Weighted Anderson clusters for the spin-1 Heisenberg two-leg ladder with four-spin exchange

Each cell n ∈ ℤ has spins aₙ and bₙ of length 1 (ħ = 1), and

H = Σₙ [aₙ·aₙ₊₁ + bₙ·bₙ₊₁ + 0.75 aₙ·bₙ + 0.5 (aₙ·bₙ₊₁)(bₙ·aₙ₊₁)].

Bound the ground-state energy per cell, e, by sharing each coupling among its copies in a finite cluster, equally and then optimally.

Gaps come from the printed, rounded bounds.

If the translates of K add up to H, then e is at least K's lowest level. All bounds are verified and rounded outwards. On the consecutive sites a₁, b₁, a₂, b₂ (written a₁…b₂), equal shares give

K = a₁·a₂ + b₁·b₂ + (3/8) (a₁·b₁ + a₂·b₂) + (1/2) (a₁·b₂)(b₁·a₂).

For total spin 0, with a₁ + b₁ of length 0, 1 or 2, the matrix is [[−5/6, −3√3/2, √5/6], [−3√3/2, −3/4, −√15/2], [√5/6, −√15/2, −11/12]]. The sectors of K begin at −3.8715 for total spin 0 (3 multiplets), −3.105 for 1 (6), −1.719 for 2 (6), 0.25 for 3 (3) and 3.25 for 4 (1). The lowest is a root of 32λ³ + 80λ² − 274λ − 403. So e ≥ −3.872.

On a₁…a₃, equal shares give

K = (1/2) [a₁·a₂ + a₂·a₃ + (a₁·b₂)(b₁·a₂)] + b₁·b₂ + (3/8) (a₁·b₁ + a₂·b₂).

The lowest sectors of K begin at −3.233 for total spin 0 (6 multiplets), −3.556 for 1 (15), −2.718 for 2 (15) and −1.426 for 3 (10). So e ≥ −3.556.

The lowest multiplet has ⟨a₁·a₂⟩ = −1.13 and ⟨a₂·a₃⟩ = −1.60; ⟨a₁·b₁⟩ = −1.01 and ⟨a₂·b₂⟩ = −0.83. To first order, moving part of a positive coupling to a copy with a higher mean raises the level. Optimizing and rounding gives

K = 0.6 a₁·a₂ + 0.4 a₂·a₃ + b₁·b₂ + 0.3 a₁·b₁ + 0.45 a₂·b₂ + 0.5 (a₁·b₂)(b₁·a₂).

The lowest sectors of K begin at −3.193 for total spin 0, −3.5204 for 1, −2.766 for 2 and −1.518 for 3. So e ≥ −3.521. This cluster's −3.519 in the table below uses the shares before rounding.

Matrix-product states of bond dimension χ give e ≤ −2.691 (χ = 2), −3.002 (χ = 4), −3.043 (χ = 8), −3.067 (χ = 16), −3.077 (χ = 32) and −3.078 (χ = 48). For 7 of the 11 clusters tried, picked by their results, the table has the lower bound with equal shares, that level's total spin, and the bound with optimized shares. A gap is the distance to −3.078 as a fraction of |e| ≈ 3.078.

cluster | spins | states | equal shares | total spin | gap | optimized | gap | time
a₁…b₂ | 4 | 81 | −3.872 | 0 | 26% | −3.872 | 26% | 0.01 s
a₁…a₃ | 5 | 243 | −3.556 | 1 | 16% | −3.519 | 14% | 0.03 s
a₁…b₃ | 6 | 729 | −3.405 | 0 | 11% | −3.231 | 5.0% | 0.06 s
a₁…a₄ | 7 | 2187 | −3.305 | 1 | 7.4% | −3.213 | 4.4% | 0.1 s
a₁…b₄ | 8 | 6561 | −3.328 | 0 | 8.1% | −3.205 | 4.1% | 0.7 s
b₁…a₅ | 8 | 6561 | −3.310 | 0 | 7.5% | −3.212 | 4.4% | 0.9 s
a₁…a₅ | 9 | 19683 | −3.250 | 1 | 5.6% | −3.164 | 2.8% | 2 s

So −3.164 ≤ e ≤ −3.078. The lower bound comes from the row a₁…a₅, whose shares are listed below. Optimized, a₁…b₃ already beats the −3.250 of nine spins with equal shares. On a₁…a₄ optimizing gains 0.092. With the rest kept equal, reweighting aₙ·aₙ₊₁ and bₙ·bₙ₊₁ alone recovers 28% of the unrounded gain; aₙ·bₙ alone, 51%; (aₙ·bₙ₊₁)(bₙ·aₙ₊₁) alone, 25% (separate gains need not add up).

On a₁…a₅, the rounded shares below, listed from left to right, prove e ≥ −3.164. At the optimum, some state of the lowest level gives all copies of a term one mean. The means are uncertified.

term | copies' means at equal shares | new shares | common mean at the optimum | trial state
aₙ·aₙ₊₁ | −1.40, −1.32, −1.13, −1.54 | 0.21, 0.32, 0.35, 0.12 | −1.318 | −1.285
bₙ·bₙ₊₁ | −1.49, −1.19, −1.51 | 0.23, 0.44, 0.33 | −1.365 | −1.285
aₙ·bₙ | −1.35, −0.94, −0.97, −1.03 | 0.04, 0.25, 0.33, 0.13 | −1.054 | −1.087
(aₙ·bₙ₊₁)(bₙ·aₙ₊₁) | 0.74, 0.47, 0.58 | 0.16, 0.11, 0.23 | 0.619 | 0.614

Periodic rings have the uncertified energies per cell −3.2045 for 4 cells (below [−3.164, −3.078]) and −2.9535 for 5 (above).

With coupling J on (aₙ·bₙ₊₁)(bₙ·aₙ₊₁), the cluster a₁…a₃ has these rounded best shares. The upper bounds use χ ≤ 16.

J | equal-share bound | shares of aₙ·aₙ₊₁ | aₙ·bₙ | e ≥ | e ≤
0.25 | −3.732 | 0.55, 0.45 | 0.2, 0.55 | −3.718 | −3.241
0.75 | −3.468 | 0.75, 0.25 | 0.25, 0.5 | −3.361 | −2.934
1 | −3.599 | 0.9, 0.1 | 0.5, 0.25 | −3.339 | −2.908
1.5 | −4.128 | 1, 0 | 0.5, 0.25 | −3.812 | −3.101